Local energies for atoms coupled to cavities on an open chain of six sites

The bonds ⟨ij⟩ are 1–2, 2–3, 3–4, 4–5, 5–6. N bosonic excitations hop by −Σ t(bᵢ†bⱼ + bⱼ†bᵢ). On sites 1 and 6 a two-level atom holds at most one, at energy δ, and elsewhere a cavity holds any number, at energy 0. Enclose the lowest eigenvalue E₀ for
  (a) N = 2; t = 2; δ = 1
  (b) N = 2; t = 3; δ = −2

Bounds are rounded outwards (lower ones down, upper ones up). Percentages come from the rounded numbers as printed.

(a) Use the symmetric wavefunction ψ of the N positions, labelled by the sites' occupations. A hop from a site with n bosons then carries a factor n. No off-diagonal element is positive, so by Perron–Frobenius some ground state is nonnegative and has every symmetry. Up to the site permutation (1 6)(2 5)(3 4), the amplitudes (with their weights) are ψ₁ on 110000 (4), ψ₂ on 101000 (4), ψ₃ on 100100 (4), ψ₄ on 100010 (4), ψ₅ on 100001 (2), ψ₆ on 020000 (2), ψ₇ on 011000 (4), ψ₈ on 010100 (4), ψ₉ on 010010 (2), ψ₁₀ on 002000 (2), ψ₁₁ on 001100 (2). The weight w counts the configurations that share an amplitude, times N!/Π nᵢ!. H is symmetric for the squared norm Σ wψ², and ⟨H⟩ = Σ wψ(Hψ)/Σ wψ². On the amplitudes, H acts as
  (Hψ)₁ = ψ₁ − 2ψ₂ − 2ψ₆
  (Hψ)₂ = −2ψ₁ + ψ₂ − 2ψ₃ − 2ψ₇
  (Hψ)₃ = −2ψ₂ + ψ₃ − 2ψ₄ − 2ψ₈
  (Hψ)₄ = −2ψ₃ + ψ₄ − 2ψ₅ − 2ψ₉
  (Hψ)₅ = −4ψ₄ + 2ψ₅
  (Hψ)₆ = −4ψ₁ − 4ψ₇
  (Hψ)₇ = −2ψ₂ − 2ψ₆ − 2ψ₈ − 2ψ₁₀
  (Hψ)₈ = −2ψ₃ − 2ψ₇ − 2ψ₉ − 2ψ₁₁
  (Hψ)₉ = −4ψ₄ − 4ψ₈
  (Hψ)₁₀ = −4ψ₇ − 4ψ₁₁
  (Hψ)₁₁ = −4ψ₈ − 4ψ₁₀
The row sums are −3, −5, −5, −5, −2, −8, −8, −8, −8, −8, −8, so E₀ ≥ −8 (Gershgorin).

For any positive ψ, the lowest level is a weighted average of the entry-by-entry ratios Hψ/ψ, as the overlap of ψ with that nonnegative ground state shows. So the least ratio is a lower bound (Barta), while ⟨H⟩ is an upper bound. ψ = (2, 3, 3, 2, 1, 4, 5, 5, 4, 6, 6) gives Hψ = (−12, −17, −17, −14, −6, −28, −36, −36, −28, −44, −44), with ratios of about −6, −5.67, −5.67, −7, −6, −7, −7.2, −7.2, −7, −7.33, −7.33. The least gives E₀ ≥ −22/3 ≥ −7.3334, and ⟨H⟩ = (−96 − 204 − 204 − 112 − 12 − 224 − 720 − 720 − 224 − 528 − 528)/(16 + 36 + 36 + 16 + 2 + 32 + 100 + 100 + 32 + 72 + 72) = −1786/257 ≤ −6.9494.

ψ = (4, 5, 5, 4, 2, 9, 11, 11, 9, 14, 14) gives Hψ = (−24, −35, −35, −28, −12, −60, −78, −78, −60, −100, −100), with ratios of about −6, −7, −7, −7, −6, −6.67, −7.09, −7.09, −6.67, −7.14, −7.14. The least gives E₀ ≥ −50/7 ≥ −7.1429, and ⟨H⟩ = (−384 − 700 − 700 − 448 − 48 − 1080 − 3432 − 3432 − 1080 − 2800 − 2800)/(64 + 100 + 100 + 64 + 8 + 162 + 484 + 484 + 162 + 392 + 392) = −4226/603 ≤ −7.0082.

Hence −7.1429 ≤ E₀ ≤ −7.0082, a gap of 1.9% of the trial energy's depth below the best unsymmetrized configuration (at 0). Numerically (uncertified) E₀ ≈ −7.0201, so the lower bound has 91% of the slack.

(b) Now
  (Hψ)₁ = −2ψ₁ − 3ψ₂ − 3ψ₆
  (Hψ)₂ = −3ψ₁ − 2ψ₂ − 3ψ₃ − 3ψ₇
  (Hψ)₃ = −3ψ₂ − 2ψ₃ − 3ψ₄ − 3ψ₈
  (Hψ)₄ = −3ψ₃ − 2ψ₄ − 3ψ₅ − 3ψ₉
  (Hψ)₅ = −6ψ₄ − 4ψ₅
  (Hψ)₆ = −6ψ₁ − 6ψ₇
  (Hψ)₇ = −3ψ₂ − 3ψ₆ − 3ψ₈ − 3ψ₁₀
  (Hψ)₈ = −3ψ₃ − 3ψ₇ − 3ψ₉ − 3ψ₁₁
  (Hψ)₉ = −6ψ₄ − 6ψ₈
  (Hψ)₁₀ = −6ψ₇ − 6ψ₁₁
  (Hψ)₁₁ = −6ψ₈ − 6ψ₁₀
The row sums are −8, −11, −11, −11, −10, −12, −12, −12, −12, −12, −12, so E₀ ≥ −12.

ψ = (8, 12, 14, 13, 11, 13, 16, 17, 16, 19, 19) gives Hψ = (−91, −138, −154, −149, −122, −144, −183, −195, −180, −210, −216), with ratios of about −11.375, −11.5, −11, −11.46, −11.09, −11.08, −11.44, −11.47, −11.25, −11.05, −11.37. The least gives E₀ ≥ −23/2 = −11.5, and ⟨H⟩ = (−2912 − 6624 − 8624 − 7748 − 2684 − 3744 − 11712 − 13260 − 5760 − 7980 − 8208)/(256 + 576 + 784 + 676 + 242 + 338 + 1024 + 1156 + 512 + 722 + 722) = −9907/876 ≤ −11.3093.

ψ = (35, 52, 58, 55, 45, 55, 69, 73, 68, 80, 81) gives Hψ = (−391, −590, −656, −623, −510, −624, −780, −828, −768, −900, −918), with ratios of about −11.17, −11.35, −11.31, −11.33, −11.33, −11.35, −11.30, −11.34, −11.29, −11.25, −11.33. The least gives E₀ ≥ −295/26 ≥ −11.3462, and ⟨H⟩ = (−54740 − 122720 − 152192 − 137060 − 45900 − 68640 − 215280 − 241776 − 104448 − 144000 − 148716)/(4900 + 10816 + 13456 + 12100 + 4050 + 6050 + 19044 + 21316 + 9248 + 12800 + 13122) ≤ −11.3116.

Hence −11.3462 ≤ E₀ ≤ −11.3116, a gap of 0.47% of the trial energy's depth below the best unsymmetrized configuration (at −4). Numerically E₀ ≈ −11.3118, so the lower bound has over 99% of the slack.